Order of two Bloch levels at M in a hexagonal lattice with plane group p31m

A particle in the infinite continuum has H = −∇² + V, with

V = −0.6 C₁ − 0.2 C₂ − 0.3 C₃
C₁ = cos x + cos y + cos(x − y)
C₂ = sin(2x − y) − sin(x − 2y) − sin(x + y)
C₃ = cos 2x + cos 2y + cos(2x − 2y)

The coordinates are the phases bᵢ·r of the cell's reciprocal basis, so ∇² = ∂x² + ∂x∂y + ∂y², with energies in units of ħ²b₁²/2m. Reciprocal vectors G = (h, j) have integer entries, and |G|² = h² + hj + j².

At Bloch vector k = (1/2, 0), sector A is odd under (x, y) → (−x, −x + y). Sector B is even under (−x, −x + y). Bound their lowest levels, E_A and E_B, and Δ = E_B − E_A.

Bounds are rounded outwards (lower ones down, upper ones up). Percentages, and bounds on Δ for this V, come from the printed numbers.

Term by term V ≥ −(0.6×3 + 0.2×3 + 0.3×3) = −3.3, and subdividing the cell proves V ≥ v = −2.71.

Sector A has symmetrized waves of kinetic energy 0.25, 1.75, 1.75, …, of which 14 are needed.

function | kinetic energy t | mean square
f₁ = sin(x/2) | 0.25 | 1/2
f₂ = cos(3x/2 − y) − cos(x/2 + y) | 1.75 | 1
f₃ = sin(3x/2 − y) + sin(x/2 + y) | 1.75 | 1
f₄ = sin(3x/2) | 2.25 | 1/2
f₅ = cos(3x/2 − 2y) − cos(x/2 − 2y) | 3.25 | 1
f₆ = sin(3x/2 − 2y) − sin(x/2 − 2y) | 3.25 | 1
f₇ = cos(5x/2 − y) − cos(3x/2 + y) | 4.75 | 1
f₈ = sin(5x/2 − y) + sin(3x/2 + y) | 4.75 | 1
f₉ = sin(5x/2 − 2y) + sin(x/2 + 2y) | 5.25 | 1
f₁₀ = sin(5x/2) | 6.25 | 1/2
f₁₁ = cos(5x/2 − 3y) − cos(x/2 − 3y) | 7.75 | 1
f₁₂ = cos(7x/2 − 2y) − cos(3x/2 + 2y) | 9.25 | 1
f₁₃ = sin(7x/2 − y) + sin(5x/2 + y) | 9.75 | 1
f₁₄ = sin(7x/2 − 3y) + sin(x/2 + 3y) | 10.75 | 1

C₁f₁ = −(1/2) f₁ + (1/2) f₃ + (1/2) f₄
C₂f₁ = (1/2) f₂ + (1/2) f₅ − (1/2) f₇
C₃f₁ = −(1/2) f₄ − (1/2) f₆ + (1/2) f₉ + (1/2) f₁₀
Vf₁ = 0.3 f₁ − 0.1 f₂ − 0.3 f₃ − 0.15 f₄ − 0.1 f₅ + 0.15 f₆ + 0.1 f₇ − 0.15 f₉ − 0.15 f₁₀
C₁f₃ = f₁ + f₄ + (1/2) f₆ + (1/2) f₈ + (1/2) f₉
C₂f₃ = (1/2) f₂ + (1/2) f₅ + (1/2) f₁₁ − (1/2) f₁₂
C₃f₃ = −(1/2) f₃ + (1/2) f₈ + (1/2) f₁₃ + (1/2) f₁₄
Vf₃ = −0.6 f₁ − 0.1 f₂ + 0.15 f₃ − 0.6 f₄ − 0.1 f₅ − 0.3 f₆ − 0.45 f₈ − 0.3 f₉ − 0.1 f₁₁ + 0.1 f₁₂ − 0.15 f₁₃ − 0.15 f₁₄

So f₁ has energy θ = 0.25 + 0.3 = 0.55, and squared couplings (after normalization) w₂ = 0.1²×2 = 0.02, w₃ = 0.3²×2 = 0.18, w₄ = 0.15² = 0.0225, w₅ = 0.1²×2 = 0.02, w₆ = 0.15²×2 = 0.045, w₇ = 0.1²×2 = 0.02, w₉ = 0.15²×2 = 0.045 and w₁₀ = 0.15² = 0.0225. Orthogonal to f₁ and f₃, H ≥ t + v ≥ 1.75 − 2.71 = −0.96. So E = −0.99 is a lower bound if the Schur complement of H − E on f₁ and f₃ is nonnegative. Each other function lowers that by at most the product of its couplings over t + v − E, which leaves 1/2 × [[a, b], [b, c]], with
a = 1.54 − 0.02/0.03 − 0.0225/0.53 − 0.065/1.53 − 0.02/3.03 − 0.045/3.53 − 0.0225/4.53 ≥ 0.764
c = 5.78 − 0.02/0.03 − 0.36/0.53 − 0.2/1.53 − 0.405/3.03 − 0.18/3.53 − 0.02/6.03 − 0.02/7.53 − 0.045/8.03 − 0.045/9.03 ≥ 4.102
|b| = |−0.6 − 0.02/0.03 − 0.09/0.53 + 0.07/1.53 − 0.09/3.53| ≤ 1.417
As a > 0 and ac ≥ b², E_A ≥ −0.99. From above, f₁ + u f₃ has energy (0.55 − 1.2 u + 3.8 u²)/(1 + 2 u²), and u = 0.2 gives E_A ≤ 0.43.

Sector B starts at t = 0.25, 0.75, 0.75, …, of which 15 are needed.

function | t | mean square
g₁ = cos(x/2) | 0.25 | 1/2
g₂ = cos(x/2 − y) | 0.75 | 1/2
g₃ = sin(x/2 − y) | 0.75 | 1/2
g₄ = cos(3x/2 − y) + cos(x/2 + y) | 1.75 | 1
g₅ = sin(3x/2 − y) − sin(x/2 + y) | 1.75 | 1
g₆ = cos(3x/2) | 2.25 | 1/2
g₇ = cos(3x/2 − 2y) + cos(x/2 − 2y) | 3.25 | 1
g₈ = sin(3x/2 − 2y) + sin(x/2 − 2y) | 3.25 | 1
g₉ = cos(5x/2 − y) + cos(3x/2 + y) | 4.75 | 1
g₁₀ = sin(5x/2 − y) − sin(3x/2 + y) | 4.75 | 1
g₁₁ = cos(5x/2 − 2y) + cos(x/2 + 2y) | 5.25 | 1
g₁₂ = sin(5x/2 − 2y) − sin(x/2 + 2y) | 5.25 | 1
g₁₃ = cos(5x/2) | 6.25 | 1/2
g₁₄ = sin(3x/2 − 3y) | 6.75 | 1/2
g₁₅ = cos(5x/2 − 3y) + cos(x/2 − 3y) | 7.75 | 1

C₁g₁ = (1/2) g₁ + g₂ + (1/2) g₄ + (1/2) g₆
C₂g₁ = (1/2) g₅ − (1/2) g₈ + (1/2) g₁₀
C₃g₁ = (1/2) g₆ + (1/2) g₇ + (1/2) g₁₁ + (1/2) g₁₃
Vg₁ = −0.3 g₁ − 0.6 g₂ − 0.3 g₄ − 0.1 g₅ − 0.45 g₆ − 0.15 g₇ + 0.1 g₈ − 0.1 g₁₀ − 0.15 g₁₁ − 0.15 g₁₃
C₁g₂ = g₁ + (1/2) g₄ + (1/2) g₇
C₂g₂ = −(1/2) g₃ + (1/2) g₁₂ − (1/2) g₁₄
C₃g₂ = (1/2) g₄ + (1/2) g₉ + (1/2) g₁₅
Vg₂ = −0.6 g₁ + 0.1 g₃ − 0.45 g₄ − 0.3 g₇ − 0.15 g₉ − 0.1 g₁₂ + 0.1 g₁₄ − 0.15 g₁₅

Here θ = 0.25 − 0.3 = −0.05, and w₂ = 0.6² = 0.36, w₄ = 0.3²×2 = 0.18, w₅ = 0.1²×2 = 0.02, w₆ = 0.45² = 0.2025, w₇ = 0.15²×2 = 0.045, w₈ = 0.1²×2 = 0.02, w₁₀ = 0.1²×2 = 0.02, w₁₁ = 0.15²×2 = 0.045 and w₁₃ = 0.15² = 0.0225. Keeping g₁ and g₂, with E = −1.97 below 0.75 − 2.71:
a = 1.92 − 0.2/1.01 − 0.2025/1.51 − 0.065/2.51 − 0.02/4.01 − 0.045/4.51 − 0.0225/5.51 ≥ 1.542
c = 2.72 − 0.01/0.01 − 0.405/1.01 − 0.18/2.51 − 0.045/4.01 − 0.02/4.51 − 0.01/6.01 − 0.045/7.01 ≥ 1.223
|b| = |−0.6 − 0.27/1.01 − 0.09/2.51| ≤ 0.904
As a > 0 and ac ≥ b², E_B ≥ −1.97. From above, g₁ + u g₂ has energy (−0.05 − 1.2 u + 0.75 u²)/(1 + u²), and u = 0.54 gives E_B ≤ −0.37.

So far −2.4 ≤ Δ ≤ 0.62, which leaves the order open. Now let P project on a sector's n functions of least kinetic energy, listed above or not. Ritz's upper bound ignores the rest. Schur's lower bound keeps the couplings to them, but lowers V to −2.71 among them. Aronszajn's lowers W = V + 2.71 ≥ 0 to WP(PWP)⁻¹PW, and also bounds the second level, which Temple's inequality needs.

sector | n | Ritz (upper) | Schur | Aronszajn | Temple | (upper − best lower)/splitting | time
A | 1 | 0.55 | −1.09 | −1.03 | no bound | 141% | 3 ms
A | 3 | 0.41 | −0.60 | −0.52 | no bound | 83% | 3 ms
A | 8 | 0.346 | 0.288 | 0.293 | 0.220 | 4.7% | 3 ms
A | 19 | 0.31703 | 0.31667 | 0.31669 | 0.31408 | 0.030% | 4 ms
A | 43 | 0.31674543 | 0.31674502 | 0.31674503 | 0.31673760 | 3.6×10⁻⁵% | 6 ms
B | 1 | −0.05 | −2.17 | −2.00 | no bound | 174% | 3 ms
B | 3 | −0.37 | −1.53 | −1.29 | no bound | 82% | 3 ms
B | 8 | −0.744 | −0.835 | −0.822 | −0.992 | 7.0% | 4 ms
B | 19 | −0.7990 | −0.8018 | −0.8016 | −0.8170 | 0.23% | 4 ms
B | 45 | −0.8012047 | −0.8012061 | −0.8012060 | −0.8012269 | 0.00012% | 7 ms

Hence −1.11795143 ≤ Δ ≤ −1.11794973, and B is lower. Among all the levels at this k (uncertified), E_A is band 2 and E_B is band 1.

First-order perturbation theory gives Δ = −0.6. Second order gives 0.55 − 0.2/1.5 − 0.0225/2 − 0.065/3 − 0.02/4.5 − 0.045/5 − 0.0225/6 ≈ 0.367 for A, which is provably too high, by about 4.5% of |Δ|. For B it gives −0.05 − 0.36/0.5 − 0.2/1.5 − 0.2025/2 − 0.065/3 − 0.02/4.5 − 0.045/5 − 0.0225/6 ≈ −1.043, which is provably too low, by about 22% of |Δ|.

By Hellmann–Feynman, ⟨C⟩ is a level's slope in that term's amplitude. The means in the converged states are uncertified, and the last column is proved.

term | mean in f₁ | in state A | in g₁ | in state B | Δ without the term
C₁ | −1/2 | 0.29 | 1/2 | 2.11 | [0.00144, 0.00145]
C₂ | 0 | 0.31 | 0 | 0.05 | [−1.15, −1.14]
C₃ | 0 | −0.03 | 0 | 0.83 | [−0.876, −0.875]

Removing C₁ reverses the order.